Ground-state phase diagram of the 4-state Potts model on the hcp lattice

The infinite hcp lattice consists of the integer points (x, y, z) with x − y ≡ 0 mod 3 for even z and x − y ≡ 1 mod 3 for odd z, with metric R² = x² + xy + y² + 2z². Each site has one of 4 colours s, and H = Σ J δ(sᵢ, sⱼ), counting each pair once, with couplings labelled by symmetry class.

class | R² | example | pairs per site
1 | 3 | (0,0,0) to (1,1,0), Δz = 0 | 3
1′ | 3 | (0,0,0) to (1,0,1), Δz = ±1 | 3
3 | 8 | (0,0,0) to (0,0,2) | 1

Bound the ground-state energy per site, E₀, for all real J₁, J₁′ and J₃.

With spatial averages P = ⟨δ(sᵢ, sⱼ)⟩, the energy per site is E = 3J₁P₁ + 3J₁′P₁′ + J₃P₃. An inequality that holds in every state of a small cluster can be averaged over all the cluster's symmetry images. That makes it a linear constraint on these moments in any configuration, periodic or not. Below, a, b, c, … are the values on a cluster's sites, in order, and brackets give the classes of their pairs.

On the triangle a (0,0,0), b (1,0,1), c (0,0,2) [ab, bc in class 1′; ac in 3], weights 1, −1, 1 give ⟨Σ N²⟩ = 3 − 4P₁′ + 2P₃ ≥ 1, or L₁ = 1 − 2P₁′ + P₃ ≥ 0. Here N is the total weight of the sites of one colour, and 4 integers with a given sum have the least Σ N² when as equal as possible.
On the regular tetrahedron a (2,−1,0), b (0,0,0), c (1,1,0), d (1,0,1) [ab, ac, bc in 1; ad, bd, cd in 1′], weights 1, 1, 1, −1 give ⟨Σ N²⟩ = 4 + 6P₁ − 6P₁′ ≥ 1+1, or L₂ = 1 + 3P₁ − 3P₁′ ≥ 0.
On the triangular bipyramid a (1,0,−1), b (2,−1,0), c (0,0,0), d (1,1,0), e (1,0,1) [bc, bd, cd in 1; ab, ac, ad, be, ce, de in 1′; ae in 3], unit weights give ⟨Σ N²⟩ = 5 + 6P₁ + 12P₁′ + 2P₃ ≥ 4+1+1+1, or L₃ = −1 + 3P₁ + 6P₁′ + P₃ ≥ 0.
On the sites of L₃, weights −1, 1, 1, 1, −1 give ⟨Σ N²⟩ = 5 + 6P₁ − 12P₁′ + 2P₃ ≥ 1, or L₄ = 2 + 3P₁ − 6P₁′ + P₃ ≥ 0.

These, with the obvious P₁ ≥ 0, 1 − P₁ ≥ 0, P₁′ ≥ 0, P₃ ≥ 0 and 1 − P₃ ≥ 0, enclose a polytope with 11 vertices. As E is linear, its least value at a vertex bounds E₀ from below.

vertex | k with Lₖ = 0 | P₁ | P₁′ | P₃ | E
I | 1, 4 | 1 | 1 | 1 | 3J₁ + 3J₁′ + J₃
II | – | 1 | 0 | 1 | 3J₁ + J₃
III | 1 | 1 | 1/2 | 0 | (6J₁ + 3J₁′)/2
IV | – | 1 | 0 | 0 | 3J₁
V | 2, 4 | 1/3 | 2/3 | 1 | J₁ + 2J₁′ + J₃
VI | 1, 4 | 1/3 | 1/2 | 0 | (2J₁ + 3J₁′)/2
VII | 3 | 1/3 | 0 | 0 | J₁
VIII | 2 | 0 | 1/3 | 1 | J₁′ + J₃
IX | 2, 4 | 0 | 1/3 | 0 | J₁′
X | 3 | 0 | 1/6 | 0 | J₁′/2
XI | 3 | 0 | 0 | 1 | J₃

Periodic structures realize these:
I: colour 1 everywhere.
II: colour 1 where z ≡ 0 mod 2; otherwise colour 2 (2-site cell).
III: colour 1 where z ≡ 0, 3 mod 4; otherwise colour 2 (4-site cell).
IV: colour 1 where z ≡ 0 mod 4; colour 2 for 1; colour 3 for 2; otherwise colour 4 (4-site cell).
V: colour 1 where x + y + z ≡ 0 mod 2; otherwise colour 2 (4-site cell).
VI: colour 1 where 2x + 2y + z ≡ 0, 3 mod 4; otherwise colour 2 (4-site cell).
VII: colour 1 where 2x + 2y + z ≡ 0 mod 4; colour 2 for 3; colour 3 for 1; otherwise colour 4 (4-site cell).
VIII: colour 1 where 2x + 3z ≡ 0, 3 mod 6; colour 2 for 1, 2; otherwise colour 3 (6-site cell).
IX: colour 1 where 2x − z ≡ 0, 3 mod 6; colour 2 for 1, 2; otherwise colour 3 (6-site cell).
X: colour 1 at (0,0,0), (0,2,1); colour 2 at (3,0,0), (1,0,1); colour 3 at (0,3,0), (1,0,3); otherwise colour 4, with periods (1,1,2), (1,1,−2), (−2,4,0) (8-site cell).
XI: colour 1 at (0,0,0), (0,2,1); colour 2 at (1,1,0), (1,3,1); colour 3 at (3,0,0), (1,0,1); otherwise colour 4, with periods (0,0,2), (2,2,0), (−2,4,0) (8-site cell).

As all 11 are realized, the bound is always exact. A realized vertex is a ground state wherever no adjacent vertex (in brackets) is lower, for example:
V: 2J₁ + J₁′ ≥ 0 (I), J₁ + J₁′ ≤ 0 (VIII), J₁ + J₁′ + J₃ ≤ 0 (IX).
VI: 4J₁ + 3J₁′ + 2J₃ ≥ 0 (I), J₁ ≥ 0 (III), 2J₁ + J₁′ ≤ 0 (IX).
VII: J₁ ≥ 0 (IV), J₁′ ≥ 2J₁ (X), J₃ ≥ J₁ (XI).
VIII: J₁ + J₁′ ≥ 0 (V), J₃ ≤ 0 (IX), J₁′ ≤ 0 (XI).
IX: J₁ + J₁′ + J₃ ≥ 0 (V), 2J₁ + J₁′ ≥ 0 (VI), J₃ ≥ 0 (VIII), J₁′ ≤ 0 (X).
X: 2J₁ ≥ J₁′ (VII), J₁′ ≥ 0 (IX), 2J₃ ≥ J₁′ (XI).
XI: J₁ ≥ 0 (II), J₁ ≥ J₃ (VII), J₁′ ≥ 0 (VIII), J₁′ ≥ 2J₃ (X).

The last table starts from the box in which each moment has its own range, and admits the Lₖ by cluster size. It counts the region's vertices and those that a structure realizes. The searches whose results were kept took 0.3 s.

inequalities | vertices | realized | relative volume
none | 8 | 4 | 1.64
up to 3 sites | 8 | 5 | 1.23
up to 4 sites | 10 | 7 | 1.07
up to 5 sites | 11 | 11 | 1.00